Gap of a frustration-free condensate with 4 modes

N bosons with annihilators a, b, c, d have the Hamiltonian H/N, where H = B₁†B₁ + B₂†B₂ + B₃†B₃ + 2B₄†B₄ + B₅†B₅ + B₆†B₆ + B₇†B₇ and
B₁ = a² − 4b²
B₂ = 2ac − ad
B₃ = ad − 4bc
B₄ = ad − 2bd
B₅ = 2c² − cd
B₆ = 4c² − d²
B₇ = 2cd − d²
Bound the least nonzero level Δ as N → ∞.

All bounds are rounded outwards (lower ones down, upper ones up). The percentage width comes from the printed bounds.

H is a sum of positive terms hᵢⱼ, one for each pair of particles. On monomials in the creation operators it acts by differentiation, and is an integer matrix. It conserves n(c) + n(d). Two particles: H = [[2,−8], [−8,32]] on a²,b²; H = [[4,−2,0,0], [−2,4,−4,−4], [0,−4,16,0], [0,−4,0,8]] on ac,ad,bc,bd; H = [[40,−2,−8], [−4,5,−4], [−8,−2,4]] on c²,cd,d²; and H = 0 on any other pair. So a pair term has norm at most 41.828.

Upper bounds. A condensate φ on which every B vanishes has zero energy. Move one boson to an eigenvector of the weighted sum of ∇B∇Bᵀ/|φ|². That state is an eigenstate of H/N up to an error of order 1/√N, so each nonzero eigenvalue x is at least Δ. A search for condensates with low x gave these examples. By amplitudes a:b:c:d,
2:−1:0:0 has [[16,32,0,0], [32,64,0,0], [0,0,32,0], [0,0,0,40]]/5, x(5x − 32)(x − 8)(x − 16) = 0, so Δ ≤ 32/5.
0:0:1:2 has [[12,−24,0,0], [−24,48,0,0], [0,0,84,−42], [0,0,−42,21]]/5, x²(x − 12)(x − 21) = 0, so Δ ≤ 12.
12:6:1:2 has [[588,−1176,−48,24], [−1176,2352,96,−48], [−48,96,1236,−618], [24,−48,−618,309]]/185, x²(1369x² − 33189x + 181116) = 0, so Δ ≤ 8.296.
2:1:1:2 has [[28,−56,−8,4], [−56,112,16,−8], [−8,16,116,−58], [4,−8,−58,29]]/10, x²(2x² − 57x + 398) = 0, so Δ ≤ (57 − √65)/4 ≤ 12.24.
2:1:2:4 has [[64,−128,−16,8], [−128,256,32,−16], [−16,32,368,−184], [8,−16,−184,92]]/25, x²(25x² − 780x + 5824) = 0, so Δ ≤ (78 − 2√65)/5 ≤ 12.38.

Lower bounds. H² sums products of pair terms that coincide (≥ 0), share one particle (T) or are disjoint (R ≥ 0). If T + tR ≥ κH for n particles and some fixed t, averaging over the n-subsets of N particles gives T + tR(n − 3)/(N − 3) ≥ κH(N − 2)/(n − 2). For large N the left side is at most H², so Δ ≥ κ/(n − 2). For n = 3, κ is the least generalized eigenvalue away from the zero mode. On the classes of connected states on which H acts:
a³,ab²: H = [[6,−8], [−24,32]], T = [[24,−32], [−96,128]], κ = 4
a²b,b³: H = [[2,−24], [−8,96]], T = [[128,−1536], [−512,6144]], κ = 64
a²c,a²d,abc,abd,b²c,b²d: H = [[10,−4,0,0,−8,0], [−4,10,−4,−4,0,−8], [0,−8,20,−2,0,0], [0,−8,−2,12,−8,−8], [−8,0,0,−4,64,0], [0,−8,0,−4,0,48]], T = [[72,−48,8,40,−320,32], [−48,72,−32,0,64,−160], [16,−64,144,−32,0,64], [80,0,−32,112,−448,−320], [−320,64,0,−224,2560,0], [32,−160,32,−160,0,1152]], κ = 0.2203
ac²,acd,ad²,bc²,bcd,bd²: H = [[48,−4,−8,0,0,0], [−8,13,−8,−8,−4,0], [−8,−4,12,0,−4,−8], [0,−4,0,72,−2,−8], [0,−4,−8,−4,29,−4], [0,0,−8,−8,−2,20]], T = [[688,−122,−104,16,40,64], [−244,168,−68,−504,−80,128], [−104,−34,144,112,−52,−144], [16,−252,112,3072,−112,−384], [80,−80,−104,−224,512,−128], [64,64,−144,−384,−64,288]], κ = 4.048
c³,c²d,cd²,d³: H = [[120,−4,−8,0], [−12,50,−8,−24], [−24,−8,14,−12], [0,−8,−4,12]], T = [[9624,−468,−696,192], [−1404,1050,−168,−360], [−2088,−168,330,−108], [192,−120,−36,120]], 7κ³ − 776κ² + 18417κ − 107640 = 0, κ = 8.942
So Δ ≥ 0.220.
For n = 4, t = 1, κ is the least generalized eigenvalue away from the zero mode. On the classes of connected states on which H acts:
a⁴,a²b²,b⁴: H = [[12,−8,0], [−48,34,−48], [0,−8,192]], T + R = [[120,−96,384], [−576,768,−9216], [384,−1536,30720]], κ² − 170κ + 1536 = 0, κ = 85 − √5689
a³b,ab³: H = [[6,−24], [−24,96]], T + R = [[408,−1632], [−1632,6528]], κ = 68
the 8 states connected to a³c: κ = 3.212
the 9 states connected to a²c²: κ = 8.512
the 8 states connected to ac³: κ = 14.01
c⁴,c³d,c²d²,cd³,d⁴: H = [[240,−6,−8,0,0], [−24,135,−12,−24,0], [−48,−18,64,−18,−48], [0,−24,−12,27,−24], [0,0,−8,−6,24]], T + R = [[48096,−1884,−2016,288,384], [−7536,14022,−1608,−2640,1152], [−12096,−2412,3372,−684,−1728], [1152,−2640,−456,1278,−624], [384,288,−288,−156,576]], κ = 21.87
So Δ ≥ 1.60.

Lower bounds on Δ as n grows. Knabe's version uses only the n-particle gap ε and the pair term's norm, and the other columns are κ/(n − 2):
n | largest matrix | gap ε of H ≥ | Knabe (ε − 41.828)/(n − 2) | t = 0 | t = 1 | t = 100 | seconds
3 | 6 | 9.704 | none | 0.220 | 0.220 | 0.220 | 0.04
4 | 9 | 15.39 | none | 1.10 | 1.60 | 4.67 | 0.06
5 | 12 | 21.65 | none | 1.69 | 2.67 | 5.99 | 0.06
7 | 20 | 35.2 | none | 2.45 | 4.22 | 6.359 | 0.09
10 | 36 | 55.46 | 1.704 | 3.11 | 5.40 | 6.386 | 0.1
15 | 72 | 87.85 | 3.54 | 3.63 | 5.91 | 6.3925 | 0.3
25 | 182 | 152 | 4.79 | 3.88 | 6.15 | 6.3959 | 2

So 6.3959 ≤ Δ ≤ 32/5, a width of 0.064% of the upper bound. A worst state (uncertified) at n = 25, t = 100 has mean composition 77:19:4:≈0%, against 80:20:0:0% for the best condensate above.